Three lower bounds compared for a linear rotor in an axial field

(a) A linear rotor has H = L² + V with V = cos²θ − 2 cos⁴θ, in units of its rotational constant. E₀ is its lowest energy. Bound E₀ by a solvable potential, by a factorization and by Temple's inequality.
(b) As in (a), with V = 4 cos²θ − 2 cos⁴θ.

Bounds are rounded outwards (lower ones down, upper ones up), and energy variances are rounded up. Gaps, percentages and ratios of misses come from the rounded numbers as printed.

(a) The ground state has no node, so work among functions of θ alone. Here ∇²ψ = ψ″ + ψ′ cot θ, with weight sin θ. With c = cos θ ∈ [−1, 1], V = c² − 2c⁴.

Without V, level n is n(n + 1). Since
  V + 1 = −2c⁴ + c² + 1 = (1 − c²)(2c² + 1) ≥ 0
min–max gives E₀ ≥ −1.

For real W(θ), integrating ‖ψ′ + Wψ‖² by parts gives H = A†A + U, with A = d/dθ + W and U = V + div W − W², where div W = W′ + W cot θ. As A†A ≥ 0, E₀ ≥ inf U, and a number lies under U if the difference can be written with no negative term. With W = (bc³ + ac) sin θ, U = b²c⁸ + (2ab − b²)c⁶ + (a² − 2ab + 5b − 2)c⁴ + (−a² + 3a − 3b + 1)c² − a, and inf U is largest near a = 0.0803 and b = 0.397. For W = (2c³/5 + 2c/25) sin θ,
  div W = 2c⁴ − 24c²/25 − 2/25 and W² = −4c⁸/25 + 12c⁶/125 + 36c⁴/625 + 4c²/625
  U = 4c⁸/25 − 12c⁶/125 − 36c⁴/625 + 21c²/625 − 2/25
  U + 81/1000 = c²(c² − 3/5)²(4c²/25 + 12/125) + (1/1000 − 3c²/3125) ≥ 0
so E₀ ≥ −81/1000 = −0.081.

Let E₁ be the next level in this sector. Without V, level n is n(n + 1). Since
  V + 1 = −2c⁴ + c² + 1 = (1 − c²)(2c² + 1) ≥ 0
min–max gives E₁ ≥ 2 − 1 = 1. If E₁ ≥ ρ, then (H − E₀)(H − ρ) ≥ 0, so a state of mean energy η < ρ and variance σ² gives Temple's bounds η − σ²/(ρ − η) ≤ E₀ ≤ η.

For ψ = 1 + c²/6, Hψ = −c⁶/3 − 11c⁴/6 + 2c² − 1/3. Averaging over the normalized measure, ⟨cⁿ⁺²⟩/⟨cⁿ⟩ = (n + 1)/(n + 3) and odd moments vanish, so ⟨c²⟩ = 1/3, ⟨c⁴⟩ = 1/5, ⟨c⁶⟩ = 1/7, ⟨c⁸⟩ = 1/9, ⟨c¹⁰⟩ = 1/11 and ⟨c¹²⟩ = 1/13. Then
  ‖ψ‖² = ⟨c⁴/36 + c²/3 + 1⟩ = 1/180 + 1/9 + 1 = 67/60
  (ψ, Hψ) = ⟨−c⁸/18 − 23c⁶/36 − 3c⁴/2 + 35c²/18 − 1/3⟩ = −1/162 − 23/252 − 3/10 + 35/54 − 1/3 = −937/11340
  ‖Hψ‖² = ⟨c¹²/9 + 11c¹⁰/9 + 73c⁸/36 − 64c⁶/9 + 47c⁴/9 − 4c²/3 + 1/9⟩ = 1/117 + 1/9 + 73/324 − 64/63 + 47/45 − 4/9 + 1/9 = 5927/147420
so η = (−937/11340)/(67/60) = −937/12663 and σ² = (5927/147420)/(67/60) − (937/12663)² < 0.0306. Thus E₀ ≥ −937/12663 − 0.0306/(1 + 937/12663) > −0.1025.

So −0.0810 ≤ E₀ ≤ −0.0739, a gap of 0.77% of the zero-point energy (0.924). Numerically (uncertified) E₀ ≈ −0.07590. On the same scale the lower bounds −1.0000, −0.0810 and −0.1025 miss it by 100%, 0.55% and 2.9%, and the upper by 0.22%. Here the factorization comes 0.0266/0.0051 ≈ 5.2 times closer than Temple's inequality.

(b) With c = cos θ ∈ [−1, 1], V = 4c² − 2c⁴.

Without V, level n is n(n + 1). Since
  V = 4c² − 2c⁴ = c²(4 − 2c²) ≥ 0
min–max gives E₀ ≥ 0.

With W = ac sin θ, U = (a² − 2)c⁴ + (−a² + 3a + 4)c² − a, and inf U is largest near a = −0.667. For W = −(2c/3) sin θ,
  div W = 2/3 − 2c² and W² = 4c²/9 − 4c⁴/9
  U = −14c⁴/9 + 14c²/9 + 2/3
  U − 2/3 = 14c²/9 − 14c⁴/9 = (14/9)c²(1 − c²) ≥ 0
so E₀ ≥ 2/3 > 0.6666.

Without V, level n is n(n + 1). Since
  V = 4c² − 2c⁴ = c²(4 − 2c²) ≥ 0
min–max gives E₁ ≥ 2.

For ψ = 1 − c²/3, (H − 1)ψ = 2c⁶/3 − 10c⁴/3 + 7c²/3 − 1/3. Averaging over the normalized measure, ⟨cⁿ⁺²⟩/⟨cⁿ⟩ = (n + 1)/(n + 3) and odd moments vanish, so ⟨c²⟩ = 1/3, ⟨c⁴⟩ = 1/5, ⟨c⁶⟩ = 1/7, ⟨c⁸⟩ = 1/9, ⟨c¹⁰⟩ = 1/11 and ⟨c¹²⟩ = 1/13. Then
  ‖ψ‖² = ⟨c⁴/9 − 2c²/3 + 1⟩ = 1/45 − 2/9 + 1 = 4/5
  (ψ, (H − 1)ψ) = ⟨−2c⁸/9 + 16c⁶/9 − 37c⁴/9 + 22c²/9 − 1/3⟩ = −2/81 + 16/63 − 37/45 + 22/27 − 1/3 = −316/2835
  ‖(H − 1)ψ‖² = ⟨4c¹²/9 − 40c¹⁰/9 + 128c⁸/9 − 16c⁶ + 23c⁴/3 − 14c²/9 + 1/9⟩ = 4/117 − 40/99 + 128/81 − 16/7 + 23/15 − 14/27 + 1/9 = 20516/405405
so η = 1 + (−316/2835)/(4/5) = 488/567 and σ² = (20516/405405)/(4/5) − (79/567)² < 0.0439. Thus E₀ ≥ 488/567 − 0.0439/(2 − 488/567) > 0.8221.

So 0.8221 ≤ E₀ ≤ 0.8607, a gap of 4.5% of the zero-point energy. Numerically (uncertified) E₀ ≈ 0.85846. On the same scale the lower bounds 0.0000, 0.6666 and 0.8221 miss it by 100%, 22% and 4.2%, and the upper by 0.26%. Here Temple's inequality comes 0.19186/0.03636 ≈ 5.3 times closer than the factorization.